Power iteration with two-sided bounds for atoms coupled to cavities on an open chain of four sites

The bonds ⟨ij⟩ are 1–2, 2–3, 3–4. N bosonic excitations hop by −Σ t(bᵢ†bⱼ + bⱼ†bᵢ). On sites 1 and 4 a two-level atom holds at most one, at energy δ, and elsewhere a cavity holds any number, at energy 0. Enclose the lowest eigenvalue E₀ for
  (a) N = 4; t = 1; δ = −1
  (b) N = 4; t = 1; δ = −3
  (c) N = 4; t = 1; δ = 0

Bounds are rounded outwards (lower ones down, upper ones up). Percentages come from the rounded numbers as printed.

(a) Use the symmetric wavefunction ψ of the N positions, labelled by the sites' occupations. A hop from a site with n bosons then carries a factor n. No off-diagonal element is positive, so by Perron–Frobenius some ground state is nonnegative and has every symmetry. Up to the site permutation (1 4)(2 3), the amplitudes (with their weights) are ψ₁ on 1300 (8), ψ₂ on 1210 (24), ψ₃ on 1201 (24), ψ₄ on 1120 (24), ψ₅ on 1111 (24), ψ₆ on 1030 (8), ψ₇ on 0400 (2), ψ₈ on 0310 (8), ψ₉ on 0220 (6). The weight w counts the configurations that share an amplitude, times N!/Π nᵢ!. H is symmetric for the squared norm Σ wψ², and ⟨H⟩ = Σ wψ(Hψ)/Σ wψ². On the amplitudes, H acts as
  (Hψ)₁ = −ψ₁ − 3ψ₂ − ψ₇
  (Hψ)₂ = −ψ₁ − ψ₂ − ψ₃ − 2ψ₄ − ψ₈
  (Hψ)₃ = −ψ₂ − 2ψ₃ − 2ψ₅ − ψ₆
  (Hψ)₄ = −2ψ₂ − ψ₄ − 2ψ₅ − ψ₆ − ψ₉
  (Hψ)₅ = −2ψ₃ − 2ψ₄ − 2ψ₅
  (Hψ)₆ = −3ψ₃ − 3ψ₄ − ψ₆ − ψ₈
  (Hψ)₇ = −4ψ₁ − 4ψ₈
  (Hψ)₈ = −3ψ₂ − ψ₆ − ψ₇ − 3ψ₉
  (Hψ)₉ = −4ψ₄ − 4ψ₈

For any positive ψ, E₀ lies between the least and the greatest ratio Hψ/ψ (Collatz–Wielandt), taken entry by entry. A well-chosen constant minus H amplifies the ground state, at least for the first few steps. Apply −1 − H repeatedly, removing common factors. Each row gives valid bounds, rounded outwards, with the first entry that sets each, and the best are kept:
ψ | Hψ | least ratio | greatest ratio
(1, 1, 1, 1, 1, 1, 1, 1, 1) | (−5, −6, −6, −7, −6, −8, −8, −8, −8) | −8.0000 (ψ₆) | −5.0000 (ψ₁)
(4, 5, 5, 6, 5, 7, 7, 7, 7) | (−26, −33, −32, −40, −32, −47, −44, −50, −52) | −7.4286 (ψ₉) | −6.2857 (ψ₇)
(22, 28, 27, 34, 27, 40, 37, 43, 45) | (−143, −188, −176, −229, −176, −266, −260, −296, −308) | −7.0271 (ψ₇) | −6.5000 (ψ₁)
(121, 160, 149, 195, 149, 226, 223, 253, 263) | (−824, −1073, −982, −1302, −986, −1511, −1496, −1718, −1792) | −6.8137 (ψ₉) | −6.5906 (ψ₃)
The last ψ has ⟨H⟩ = −27752992/4144928 ≤ −6.6956.

Hence −6.8137 ≤ E₀ ≤ −6.6956, a gap of 2.5% of the trial energy's depth below the best unsymmetrized configuration (at −2). Numerically (uncertified) E₀ ≈ −6.6976, so the lower bound has 98% of the slack.

(b) Now
  (Hψ)₁ = −3ψ₁ − 3ψ₂ − ψ₇
  (Hψ)₂ = −ψ₁ − 3ψ₂ − ψ₃ − 2ψ₄ − ψ₈
  (Hψ)₃ = −ψ₂ − 6ψ₃ − 2ψ₅ − ψ₆
  (Hψ)₄ = −2ψ₂ − 3ψ₄ − 2ψ₅ − ψ₆ − ψ₉
  (Hψ)₅ = −2ψ₃ − 2ψ₄ − 6ψ₅
  (Hψ)₆ = −3ψ₃ − 3ψ₄ − 3ψ₆ − ψ₈
  (Hψ)₇ = −4ψ₁ − 4ψ₈
  (Hψ)₈ = −3ψ₂ − ψ₆ − ψ₇ − 3ψ₉
  (Hψ)₉ = −4ψ₄ − 4ψ₈

Apply −3 − H repeatedly:
ψ | Hψ | least ratio | greatest ratio
(1, 1, 1, 1, 1, 1, 1, 1, 1) | (−7, −8, −10, −9, −10, −10, −8, −8, −8) | −10.0000 (ψ₃) | −7.0000 (ψ₁)
(4, 5, 7, 6, 7, 7, 5, 5, 5) | (−32, −43, −68, −54, −68, −65, −36, −42, −44) | −9.7143 (ψ₃) | −7.2000 (ψ₇)
(20, 28, 47, 36, 47, 44, 21, 27, 29) | (−165, −250, −448, −331, −448, −408, −188, −236, −252) | −9.5320 (ψ₃) | −8.2500 (ψ₁)
(105, 166, 307, 223, 307, 276, 125, 155, 165) | (−938, −1511, −2898, −2056, −2902, −2573, −1040, −1394, −1512) | −9.4528 (ψ₅) | −8.3200 (ψ₇)
The last ψ has ⟨H⟩ = −69712480/7463200 ≤ −9.3408.

Hence −9.4528 ≤ E₀ ≤ −9.3408, a gap of 3.4% of the trial energy's depth below the best unsymmetrized configuration (at −6). Numerically E₀ ≈ −9.3486, so the lower bound has 93% of the slack.

(c) Now
  (Hψ)₁ = −3ψ₂ − ψ₇
  (Hψ)₂ = −ψ₁ − ψ₃ − 2ψ₄ − ψ₈
  (Hψ)₃ = −ψ₂ − 2ψ₅ − ψ₆
  (Hψ)₄ = −2ψ₂ − 2ψ₅ − ψ₆ − ψ₉
  (Hψ)₅ = −2ψ₃ − 2ψ₄
  (Hψ)₆ = −3ψ₃ − 3ψ₄ − ψ₈
  (Hψ)₇ = −4ψ₁ − 4ψ₈
  (Hψ)₈ = −3ψ₂ − ψ₆ − ψ₇ − 3ψ₉
  (Hψ)₉ = −4ψ₄ − 4ψ₈

Apply −H repeatedly:
ψ | Hψ | least ratio | greatest ratio
(1, 1, 1, 1, 1, 1, 1, 1, 1) | (−4, −5, −4, −6, −4, −7, −8, −8, −8) | −8.0000 (ψ₇) | −4.0000 (ψ₁)
(4, 5, 4, 6, 4, 7, 8, 8, 8) | (−23, −28, −20, −33, −20, −38, −48, −54, −56) | −7.0000 (ψ₉) | −5.0000 (ψ₃)
(23, 28, 20, 33, 20, 38, 48, 54, 56) | (−132, −163, −106, −190, −106, −213, −308, −338, −348) | −6.4167 (ψ₇) | −5.3000 (ψ₃)
(132, 163, 106, 190, 106, 213, 308, 338, 348) | (−797, −956, −588, −1099, −592, −1226, −1880, −2054, −2112) | −6.1039 (ψ₇) | −5.5471 (ψ₃)
The last ψ has ⟨H⟩ = −25805920/4376032 ≤ −5.8971.

Hence −6.1039 ≤ E₀ ≤ −5.8971, a gap of 3.5% of the trial energy's depth below the best unsymmetrized configuration (at 0). Numerically E₀ ≈ −5.9088, so the lower bound has 94% of the slack.